Proving Temple's hypothesis for ¹A₁, ³A₁ and ³B₂ in BH₃⁶⁺ (triangle with a tail, R = 1.25 bohr)

Two electrons move in the continuum around fixed nuclei: H(1), H(2) and H(3) form an equilateral triangle of side R, and B is a distance R beyond H(3), on the line from the triangle's centre, where R = 1.25. In atomic units Ĥ = h₁ + h₂ + 1/r₁₂, with h = −∇²/2 − 1/r_H(1) − 1/r_H(2) − 1/r_H(3) − 5/r_B. Energies omit the nuclear repulsion, 3·1/1.25 + 5/1.25 + 2·5/2.415 ≈ 10.541. The point group is C2v, with H(1) at (0, 0.63, −1.59), H(2) at (0, −0.63, −1.59), H(3) at (0, 0, −0.51) and B at (0, 0, 0.74). In each of the sectors ¹A₁ (totally symmetric), ³A₁ and ³B₂ (transforming like y), the levels are E₀ ≤ E₁ ≤ …, with each multiplet counted once. How much repulsion must a bound on E₁ keep for Temple's inequality to bound E₀?

Bounds are rounded outwards (lower ones and ρ down, upper ones up). Gaps and widths come from the printed numbers, and the gaps are rounded up.

For a normalized ψ of K symmetrized correlated Gaussians, λ = ⟨Ĥ⟩ is an upper bound and r = (Ĥ − λ)ψ is the residual. If λ < ρ ≤ E₁, then (Ĥ − E₀)(Ĥ − ρ) ≥ 0, which gives Temple's E₀ ≥ λ − ‖r‖²/(ρ − λ). Even with half its kinetic energy, h is certified to stay above −30. So with T the electrons' kinetic energy and any s > 0, Ĥ + c ≥ (T + s)/2 for c = 60 + s/2. Dividing the product by Ĥ + c discounts the residual's short wavelengths, and gives the weighted bound E₀ ≥ λ − μ(ρ + c)/(ρ − λ) for a certified μ ≥ 2⟨r|(T + s)⁻¹|r⟩. Both norms are rounded up far enough to cover the rounding of λ.

The states of h below −1.57 are counted by the eigenvalues above 1 of its Birman–Schwinger kernel. Expanding that in 2024 Sturmians, with a bound on the rest, shows that eigenvalue number 28 is at most 0.994, so there are only 27: 12×a₁ + 6×b₂ + 6×b₁ + 3×a₂. Gaussian orbitals |i⟩ approximate those, and 2×b₂ + 2×b₁ + 4×a₁ more, marked °, allow for correlation. Bounds on their residuals prove h ≥ Σ eᵢ|i⟩⟨i| − 1.57(1 − P), where P projects on all 35. These are the main ones used below, with their radius about the centre of charge, their mean inverse distance from each kind of centre (which shows where they sit) and their e:

orbital | √⟨r²⟩ | ⟨1/r_H(1)⟩ | ⟨1/r_H(3)⟩ | ⟨1/r_B⟩ | e
1a₁ | 0.810 | 0.42 | 0.81 | 5.01 | −14.163
2a₁ | 0.919 | 0.68 | 1.59 | 1.09 | −5.651
1b₂ | 1.21 | 0.43 | 0.76 | 1.26 | −4.676
3a₁ | 1.6 | 0.35 | 0.55 | 1.30 | −4.335
4a₁ | 1.6 | 1.05 | 0.93 | 0.76 | −4.080
2b₂ | 1.7 | 0.82 | 0.77 | 0.61 | −3.292
5a₁ | 1.9 | 0.55 | 0.93 | 0.64 | −2.913
7a₁ | 2.1 | 0.68 | 0.67 | 0.67 | −2.479
3b₂ | 2.4 | 0.35 | 0.49 | 0.61 | −2.430
4b₂ | 2.2 | 0.68 | 0.56 | 0.57 | −2.298
9a₁ | 2.8 | 0.50 | 0.49 | 0.44 | −2.068
5b₂ | 3.1 | 0.42 | 0.44 | 0.40 | −1.849
13a₁° | 1.3 | 0.48 | 0.85 | 3.17 | −1.222
8b₂° | 1.4 | 0.43 | 0.76 | 2.31 | −0.464

Without repulsion a configuration has its bare energy, the sum of its e. A state with an electron outside P is only known to lie above −14.163 − 1.57 = −15.733, a ceiling on every bound from these orbitals. Bazley's projection restores part of the repulsion: by Cauchy–Schwarz, 1/r₁₂ is at least the operator that is (Q r₁₂ Q)⁻¹ on a set Q of configurations and 0 elsewhere, so that replacement lowers every level. A bound is set either by an eigenvalue of the matrix inside Q or by something left outside. Q starts from the lowest two configurations. Each later step adds the lowest one outside if that holds the bound down, and otherwise the one that gains most at that step. The first few give a certificate: with their bare energies D on a diagonal and a rounded matrix M ≥ Q r₁₂ Q, completing squares in D + M⁻¹ − x leaves as many negative ones as there are eigenvalues below x. That is done with the exact M⁻¹ and shown rounded, without terms under 0.0005, and rounding M and x can leave it a little below the table's row for the same configurations. The conclusions use each table's last row, and not these short certificates. Each table also shows how far below λ the two bounds on E₀ fall with that ρ, rounded up.

¹A₁ has 16·17/2 (a₁⊗a₁) + 8·9/2 (b₂⊗b₂) + 8·9/2 (b₁⊗b₁) + 3·4/2 (a₂⊗a₂) = 214 configurations. With K = 128 (17 s), λ = −25.2979120, ‖r‖² = 2.75, s = 20, c = 70 and μ = 1.71×10⁻⁶.

added to Q | its bare energy | ρ set by | ρ | ρ − λ | Temple gap | weighted gap
nothing |  | 1a₁ 2a₁ | −19.814 | 5.4839120 | 0.502 | 0.0000157
(1a₁)² | −14.163 − 14.163 = −28.326 | 1a₁ 2a₁ | −19.814 | 5.4839120 | 0.502 | 0.0000157
1a₁ 2a₁ | −14.163 − 5.651 = −19.814 | Q's matrix | −18.990 | 6.3079120 | 0.436 | 0.0000139
1a₁ 4a₁ | −14.163 − 4.080 = −18.243 | Q's matrix | −18.952 | 6.3459120 | 0.434 | 0.0000138
1a₁ 13a₁° | −14.163 − 1.222 = −15.385 | Q's matrix | −18.937 | 6.3609120 | 0.433 | 0.0000138
1a₁ 7a₁ | −14.163 − 2.479 = −16.642 | Q's matrix | −18.908 | 6.3899120 | 0.431 | 0.0000137
2a₁ 3a₁ | −5.651 − 4.335 = −9.986 | Q's matrix | −18.905 | 6.3929120 | 0.431 | 0.0000137
all 214 |  | Q's matrix | −18.876 | 6.4219120 | 0.429 | 0.0000137

Dropping the repulsion already gives ρ > λ. For the first three, with x = −18.953:

rows of M | rows of M⁻¹, to four decimals | diagonal of D + M⁻¹ − x
0.438  −0.075  −0.053 | 2.3251  0.1750  0.0994 | −7.0479
−0.075  1.231  −0.413 | 0.1750  0.8871  0.1910 | 0.0261
−0.053  −0.413  1.967 | 0.0994  0.1910  0.5512 | 1.2612

The quadratic form is about −7.048(v₁ − 0.025v₂ − 0.014v₃)² + 1.263(v₃ + 0.153v₂)² + 0.0008v₂². Outside Q nothing is below 1a₁ 3a₁ at −18.498, so E₁ ≥ −18.953, against the table's −18.952.

³A₁ has 16·15/2 (a₁⊗a₁) + 8·7/2 (b₂⊗b₂) + 8·7/2 (b₁⊗b₁) + 3·2/2 (a₂⊗a₂) = 179 configurations. With K = 256 (58 s), λ = −18.893901, ‖r‖² = 2.61, s = 20, c = 70 and μ = 7.96×10⁻⁶.

added to Q | its bare energy | ρ set by | ρ | ρ − λ | Temple gap | weighted gap
nothing |  | 1a₁ 3a₁ | −18.498 | 0.395901 | 6.60 | 0.001036
1a₁ 2a₁ | −14.163 − 5.651 = −19.814 | 1a₁ 3a₁ | −18.498 | 0.395901 | 6.60 | 0.001036
1a₁ 3a₁ | −14.163 − 4.335 = −18.498 | 1a₁ 4a₁ | −18.243 | 0.650901 | 4.01 | 0.000633
1a₁ 4a₁ | −14.163 − 4.080 = −18.243 | Q's matrix | −17.684 | 1.209901 | 2.16 | 0.000345
1a₁ 7a₁ | −14.163 − 2.479 = −16.642 | Q's matrix | −17.656 | 1.237901 | 2.11 | 0.000337
1a₁ 13a₁° | −14.163 − 1.222 = −15.385 | Q's matrix | −17.639 | 1.254901 | 2.08 | 0.000333
1a₁ 9a₁ | −14.163 − 2.068 = −16.231 | Q's matrix | −17.634 | 1.259901 | 2.08 | 0.000331
all 179 |  | Q's matrix | −17.610 | 1.283901 | 2.04 | 0.000325

Dropping the repulsion already gives ρ > λ. For the first three, with x = −17.685:

rows of M | rows of M⁻¹, to four decimals | diagonal of D + M⁻¹ − x
1.262  −0.096  −0.392 | 0.8492  0.0658  0.1668 | −1.2798
−0.096  1.143  0.038 | 0.0658  0.8805  −0.0039 | 0.0675
−0.392  0.038  1.981 | 0.1668  −0.0039  0.5379 | −0.0201

The quadratic form is about −1.280(v₁ − 0.051v₂ − 0.130v₃)² + 0.0709(v₂ + 0.066v₃)² + 0.0013v₃². Outside Q nothing is below 1a₁ 5a₁ at −17.076, so E₁ ≥ −17.685, against the table's −17.684.

³B₂ has 16·8 (a₁⊗b₂) + 8·3 (b₁⊗a₂) = 152 configurations. With K = 256 (63 s), λ = −17.747165, ‖r‖² = 2.52, s = 20, c = 70 and μ = 1.05×10⁻⁵.

added to Q | its bare energy | ρ set by | ρ | ρ − λ | Temple gap | weighted gap
nothing |  | 1a₁ 2b₂ | −17.455 | 0.292165 | 8.63 | 0.001889
1a₁ 1b₂ | −14.163 − 4.676 = −18.839 | 1a₁ 2b₂ | −17.455 | 0.292165 | 8.63 | 0.001889
1a₁ 2b₂ | −14.163 − 3.292 = −17.455 | Q's matrix | −16.944 | 0.803165 | 3.14 | 0.000694
1a₁ 4b₂ | −14.163 − 2.298 = −16.461 | Q's matrix | −16.929 | 0.818165 | 3.09 | 0.000682
1a₁ 8b₂° | −14.163 − 0.464 = −14.627 | Q's matrix | −16.919 | 0.828165 | 3.05 | 0.000673
1a₁ 5b₂ | −14.163 − 1.849 = −16.012 | Q's matrix | −16.904 | 0.843165 | 2.99 | 0.000662
3a₁ 2b₂ | −4.335 − 3.292 = −7.627 | Q's matrix | −16.904 | 0.843165 | 2.99 | 0.000662
all 152 |  | Q's matrix | −16.895 | 0.852165 | 2.96 | 0.000655

Dropping the repulsion already gives ρ > λ. For the first three, with x = −16.93:

rows of M | rows of M⁻¹, to four decimals | diagonal of D + M⁻¹ − x
1.065  −0.234  −0.124 | 0.9758  0.1271  0.0763 | −0.9332
−0.234  2.057  −0.433 | 0.1271  0.5227  0.1049 | −0.0023
−0.124  −0.433  2.307 | 0.0763  0.1049  0.4573 | 0.9263

The quadratic form is about −0.933(v₁ − 0.136v₂ − 0.082v₃)² + 0.932(v₃ + 0.124v₂)² + 0.0007v₂². Outside Q nothing is below 1a₁ 3b₂ at −16.593, so E₁ ≥ −16.93, against the table's −16.929.

Below, E₀ is enclosed by λ and the smallest gap. Separate Ritz calculations bound E₁ from above. The width of E₀'s enclosure is given relative to the ionization energy (the ion's ground energy, from a separate trial function, less this level's upper bound: −14.132 + 25.297 = 11.165 for ¹A₁, −14.132 + 18.893 = 4.761 for ³A₁, −14.132 + 17.747 = 3.615 for ³B₂).

sector | leading configurations of E₀ → E₁ (uncertified) | E₀ | width | E₁ | E₁ − E₀
¹A₁ | (1a₁)² (98%) → 1a₁ 2a₁ (93%) | [−25.2979257, −25.2979120] | 0.00012% | [−18.876, −18.805] | [6.421, 6.493]
³A₁ | 1a₁ 2a₁ (96%) → 1a₁ 4a₁ (92%) | [−18.894226, −18.893901] | 0.0068% | [−17.61, −17.558] | [1.283, 1.337]
³B₂ | 1a₁ 1b₂ (95%) → 1a₁ 2b₂ (93%) | [−17.747820, −17.747165] | 0.018% | [−16.895, −16.847] | [0.852, 0.901]

The second Ritz value of ψ's Gaussians, −18.662 in ¹A₁, is above E₁ and would be a false ρ. The lowest triplet is ³A₁, as the same methods give ³B₁ ≥ −17.776, ³B₂ ≥ −17.747820 and ³A₂ ≥ −16.257.